Three to six bosons of nucleon mass with an exponential force: energy bounds

N bosons of nucleon mass move in the three-dimensional continuum at zero total momentum, with H = Σpᵢ²/2m + Σv(rᵢⱼ) and
v(r) = −240 exp(−2r).
Energies are in MeV and lengths in fm, with ħ²/m = 41.47. N = 3 and 4 model the triton and ⁴He, whose spin and isospin allow a symmetric function of space; N = 5 and 6 are not nuclei. Bound the ground-state energy E for N = 3 to 6, and decide which clusters are stable.

Bounds and ranges are rounded outwards (lower ends down, upper ends up), with pair levels rounded down, and ⟨h⟩ and its terms up. Percentages come from the printed numbers, and those after ≤ are rounded up.

Pair bounds. E is at least the number of pairs times the lowest level of h = −a∇² + v. Dropping each pair's overall motion gives a = 41.47/(N − 1); the Hall–Post identity Σ(pᵢ − pⱼ)² = NΣpᵢ² − (Σpᵢ)² drops nothing and gives a = 82.94/N. From above, exp(−Σrᵢⱼ²/2Ns) gives each pair ⟨h⟩ = 3a/4s + ⟨v⟩. Percentages are gaps to the best upper bound, relative to its size.

N = 3. With a = 20.735, E ≥ 3 × (−9.76) = −29.28 (279%); with a ≈ 27.65, E ≥ 3 × (−3.66) = −10.98 (42%, 0.02 s). No s was found that makes ⟨h⟩ negative.

N = 4. With a ≈ 13.82, E ≥ 6 × (−21.64) = −129.84 (164%); with a = 20.735, E ≥ 6 × (−9.76) = −58.56 (19%, 0.01 s). At s = 0.59, E ≤ 6 × (26.36 − 32.50) = −36.84; a function of Σrᵢⱼ² reaches −45.15.

N = 5. With a ≈ 10.37, E ≥ 10 × (−31.7) = −317.0 (123%); with a = 16.588, E ≥ 10 × (−16.0) = −160.0 (13%, 0.02 s). At s = 0.396, E ≤ 10 × (31.42 − 44.03) = −126.10; a function of Σrᵢⱼ² reaches −135.87.

N = 6. With a = 8.294, E ≥ 15 × (−39.9) = −598.5 (100%); with a ≈ 13.82, E ≥ 15 × (−21.7) = −325.5 (8.9%, 0.01 s). At s = 0.302, E ≤ 15 × (34.33 − 52.95) = −279.30; a function of Σrᵢⱼ² reaches −290.23.

Upper bounds from sums of K Gaussians exp(−Σcᵢⱼrᵢⱼ²), symmetrized as needed:
system | K | E ≤ | gap to the best lower bound | time
N = 3 | 4 | −7.629 | 43% | 0.1 s
N = 3 | 12 | −7.720 | 42% | 0.4 s
N = 3 | 32 | −7.721 | 42% | 3.2 s
N = 4 | 1 | −36.88 | 44% | 0.01 s
N = 4 | 4 | −49.11 | 19% | 0.3 s
N = 4 | 10 | −49.17 | 19% | 1.5 s
N = 4 | 24 | −49.17 | 19% | 11 s
N = 5 | 1 | −126.2 | 24% | 0.03 s
N = 5 | 2 | −141.8 | 13% | 0.7 s
N = 5 | 6 | −142.1 | 13% | 7.1 s
N = 5 | 14 | −142.2 | 13% | 36 s
N = 6 | 1 | −279.4 | 15% | 0.3 s
N = 6 | 2 | −298.7 | 9.0% | 7.1 s
N = 6 | 4 | −299.0 | 8.9% | 33 s
N = 6 | 7 | −299.0 | 8.9% | 112 s
Bases with ⟨H⟩ ≥ 0 are left out. Temple's inequality is not used, as it needs ⟨H²⟩, which for this potential and these states was not available in closed form.

Uncertified moments, in h's lowest level / in the last trial state:
N | ⟨T⟩ | rms r | R: probability of r < R
3 | 50.54 / 49.73 | 2.552 / 2.356 | 0.69: 0.100 / 0.087; 1.7: 0.489 / 0.484; 4.9: 0.949 / 0.969
4 | 150.6 / 153.9 | 1.594 / 1.455 | 0.51: 0.101 / 0.087; 1.2: 0.509 / 0.511; 2.9: 0.946 / 0.975
5 | 298.5 / 306.7 | 1.248 / 1.153 | 0.42: 0.097 / 0.083; 0.96: 0.498 / 0.496; 2.3: 0.954 / 0.981
6 | 492.7 / 506.2 | 1.060 / 0.9899 | 0.37: 0.097 / 0.082; 0.83: 0.496 / 0.491; 1.9: 0.951 / 0.978
Dividing ⟨h⟩'s excess by h's even-parity gap bounds the chance that a pair is outside that level: (−2.573 + 3.66)/3.66 ≤ 30% for N = 3, (−8.195 + 9.76)/9.76 ≤ 17% for N = 4, (−14.22 + 16.0)/16.0 ≤ 12% for N = 5 and (−19.93 + 21.7)/21.7 ≤ 8.2% for N = 6.

Results. Two particles have energy in [−0.000012844, −0.000012843] MeV. For N = 3, −10.98 ≤ E ≤ −7.721: it is 7.7 to 11.0 MeV below its lowest break-up threshold. For N = 4, −58.56 ≤ E ≤ −49.17: it is 38 to 51 MeV below its lowest break-up threshold. For N = 5, −160.0 ≤ E ≤ −142.2: it is 83 to 111 MeV below its lowest break-up threshold. For N = 6, −325.5 ≤ E ≤ −299.0: it is 139 to 184 MeV below its lowest break-up threshold.